Gap of an XYZ ferromagnet at its factorizing field on the cubic lattice with a site on every edge

Spins ½ sit on the cubic lattice with a site on every edge (each corner site has 6 neighbours; each edge site has 2 neighbours). H sums a term h over the bonds: P + (2/3)Q, where P projects on |↑↑⟩ − 3|↓↓⟩ and Q on the singlet. Bound the least nonzero level Δ in the limit of large tori.

All bounds are rounded outwards (lower ones down, upper ones up). The percentage width comes from the printed bounds.

In Pauli matrices, h = 5/12 − (19/60)XX′ − (1/60)YY′ + (1/12)ZZ′ − (1/5)(Z + Z′). The two uniform products of |↑⟩ ± (√3/3)|↓⟩ have zero energy, and overlap by 1/2 per site.

Upper bounds. Call one ground state's spin 0 and the orthogonal spin 1. Then h gives 01 the energy 19/30 and 11 the energy 2/5, with amplitude −1/30 for 01 ↔ 10 and −√3/5 for 01 ↔ 11. Waves of a few flips become orthogonal to both ground states on large tori. One flip spread evenly over all sites costs 3 × 3/5 = 9/5. The normalized uniform waves of one flip on corner sites, one flip on edge sites and two on bonds have the matrix [[19/5,−√3/15,−3√2/5], [−√3/15,19/15,−√6/5], [−3√2/5,−√6/5,21/5]], whose lowest level gives Δ ≤ 1.17. The best one-flip Bloch wave found gives Δ ≤ 1.27. Bloch waves of all configurations within 1, 2, 3 moves of one flip (10, 46, 206 per cell, 0.09 s) give 1.17, 1.15, 1.14, and 93.1% of the best one's weight is on single flips. Allowing up to 4 moves gains nothing in the first 3 digits.

Lower bounds come from H² ≥ γH. In H², products of disjoint bonds are ≥ 0, and adjacent ones obey {h,h′} ≥ −c(h + h′), with c set by the worse parity sector of three spins:
on ↑↑↑, ↓↓↑, ↓↑↓, ↑↓↓: h + h′ = [[6,−9,0,−9], [−9,37,−10,0], [0,−10,20,−10], [−9,0,−10,37]]/30, {h,h′} = [[18,−117,180,−117], [−117,540,−370,181], [180,−370,200,−370], [−117,181,−370,540]]/900, c = 0.3433 ≤ 0.344
Also (2/3)h ≤ h² ≤ h. So each bond is left with γ = 2/3 − 6 × 0.344 ≈ −1.4, which proves nothing.

Knabe's argument squares the star of bonds at each site, which counts each adjacent pair once and each h² twice. The star of 6 at corner sites has gap ≥ 0.527 and the star of 2 at edge sites has gap 13/30. Then each bond is left with γ = 0.527 + 13/30 − 1 ≈ −0.040, which proves nothing.
The octagons of bonds have gap ≥ 0.421. Square each instead, with weight 1/4 so that no product is overcounted, correct the count of h², and pay c for the adjacent pairs left over. Then each bond is left with γ = 1 × 0.421 − 4 × 0.344 ≈ −0.96, which proves nothing.

A semidefinite program instead splits H² − γH, sharing out its nearby products and each P and Q among clusters so that every cluster's operator is ≥ 0:
clusters added | shapes so far | unknown weights | Δ ≥ | seconds
three connected sites | 2 | 4 | fails (≈ −1.2) | 0.01
a site with its neighbours and all their mutual bonds | 3 | 7 | 0.183 | 0.1
loops of 8 sites | 4 | 15 | 0.527 | 0.6
all connected sets of 4 | 6 | 27 | 0.527 | 0.6
all connected sets of 5 | 12 | 72 | 0.677 | 0.8
Without the products of disjoint bonds, the last row would give 0.190.

So 0.677 ≤ Δ ≤ 1.14, a width of 41% of the upper bound.